Free energy of a mixed-spin Heisenberg cluster of six sites

Quantum spins a, c of size 2 and b, d, e, f of size 1/2 have H = ΣJ S·S′ = a·b + a·e + a·f + b·c + c·d + c·f − (a·c + b·f + d·e). With ħ and Boltzmann's constant 1, bound F = −T ln Z at T = 3.

Bounds are rounded outwards (lower ones down, upper ones up), and the gaps between them come from the printed numbers.

There are 5² × 2⁴ = 400 states. With X = S(S + 1) = 6 and 3/4, the means mₙ of Hⁿ over them are m₁ = 0, m₂ = ΣJ²XX′/3 = (6×(3/4)×6 + 6² + 2×(3/4)²)/3 = 171/8 and, with four triangles, abc, abf, acf and bcf, m₃ = (2/3)ΣΠ(JX) − ΣJ³XX′/6 = (2/3)(−2×27 − 2×27/8) − (−81/8)/6 = −621/16. Exact integer traces give the next ones as 47103/40, −178365/32, 62562549/640, −936465663/1280.

Adding angular momenta, b·(a + c) ≥ −5/2, −a·c ≥ −4, a·e ≥ −3/2, f·(a + c) ≥ −5/2, −b·f ≥ −1/4, c·d ≥ −3/2 and −d·e ≥ −1/4, so H ≥ −25/2. Likewise a·(b + e + f) ≤ 3, −a·c ≤ 6, c·(b + d + f) ≤ 3, −b·f ≤ 3/4 and −d·e ≤ 3/4, so H ≤ 27/2.

Z/400 is the mean over the spectrum of φ(x) = exp(−(1/3)x), whose derivatives alternate in sign. A Gauss, Radau or Lobatto rule replaces the spectrum by a few weighted nodes with the same first K moments. It fixes none, one or both of those two ends as nodes, and the others are the roots of an orthogonal polynomial. By Hermite's remainder it overestimates Z if it has a node at −25/2, and otherwise underestimates it.
K = 2: Radau gives (171/1421) φ(−25/2) + 0.8797 φ(171/100) ≈ 7.762 + 0.497, so F ≥ −24.309.
   Radau gives (162/181) φ(−19/12) + (19/181) φ(27/2) ≈ 1.5172 + 0.0012, so F ≤ −19.227.
K = 3: Lobatto gives 0.080116 φ(−25/2) + 0.8721 φ(107/262) + 0.04780 φ(27/2) ≈ 5.1675 + 0.7611 + 0.0005, so F ≥ −23.315.
   Gauss, from the roots of 152x² + 276x − 3249, gives 0.403653 φ(−5.6195) + 0.596347 φ(3.80372) ≈ 2.62733 + 0.16782, so F ≤ −21.058.
K = 4: Radau, from the roots of x² − 1.574x − 15.58, gives 0.03615 φ(−25/2) + 0.5200 φ(−3.238) + 0.4438 φ(4.812) ≈ 2.332 + 1.530 + 0.089, so F ≥ −22.097.
   Radau, from the roots of 187860x² + 757248x − 3356629, gives 0.30335 φ(−6.6984) + 0.6806 φ(2.667) + 0.01603 φ(27/2) ≈ 2.829 + 0.280 + 0.0002, so F ≤ −21.377.
K = 5: Lobatto, from the roots of x² + 0.32732x − 16.355, gives 0.0282036 φ(−25/2) + 0.43100 φ(−4.2111) + 0.5338 φ(3.884) + 0.006985 φ(27/2) ≈ 1.8191 + 1.7543 + 0.1463 + 0.0001, so F ≥ −21.916.
   Gauss, from the roots of x³ + 4.00804x² − 47.8135x − 46.8593, gives 0.1396 φ(−8.825) + 0.5562 φ(−0.9249) + 0.3042 φ(5.741) ≈ 2.645 + 0.757 + 0.045, so F ≤ −21.686.
K = 6: Radau, from the roots of x³ − 0.64453x² − 40.491x + 25.622, gives 0.01772 φ(−25/2) + 0.23618 φ(−6.3579) + 0.5280 φ(0.6327) + 0.2181 φ(6.370) ≈ 1.143 + 1.966 + 0.428 + 0.026, so F ≥ −21.787.
   Radau, from the roots of x³ + 6.39631x² − 38.1865x − 89.5323, gives 0.10642 φ(−9.4374) + 0.5018 φ(−1.914) + 0.3890 φ(4.955) + 0.002773 φ(27/2) ≈ 2.473 + 0.950 + 0.075 + 3×10⁻⁵, so F ≤ −21.730.

Twenty traces took 0.03 s. Gaps are relative to −T ln 400 − F, which is 3.79 at the last row's midpoint, and K = 11 is skipped.
K | F ≥ | F ≤ | gap
6 | −21.787 | −21.730 | 1.5%
7 | −21.773 | −21.760 | 0.34%
8 | −21.7656 | −21.7629 | 0.071%
9 | −21.76497 | −21.76453 | 0.012%
10 | −21.764712 | −21.764640 | 0.0019%
12 | −21.7646869 | −21.7646855 | 3.7×10⁻⁵%
For the lower bound at K = 6, the bond-by-bond floor −27/2 gives −21.798, and the floor −12.16 from a certified diagonalization gives −21.783.

The susceptibility has χT = tr M²e^(−H/T)/Z, with M = ΣSᶻ. The same rules bound that trace, on the spectrum weighted by M², and it is divided by the opposite bound on Z. The mean of M² over all states is ΣX/3 = 5, that of M²H is (2/9)ΣJXX′ = −9/4, and higher powers of H give 335/4, −17409/80, 63773/16, −6841273/320. With K = 12:
T | F ≥ | F ≤ | χT ≥ | χT ≤
12 | −72.828 | −72.827 | 5.097 | 5.098
6 | −37.857 | −37.856 | 4.997 | 4.998
3 | −21.765 | −21.764 | 4.371 | 4.372
3/2 | −15.492 | −15.490 | 3.126 | 3.130
3/4 | −13.48 | −13.43 | 2.11 | 2.38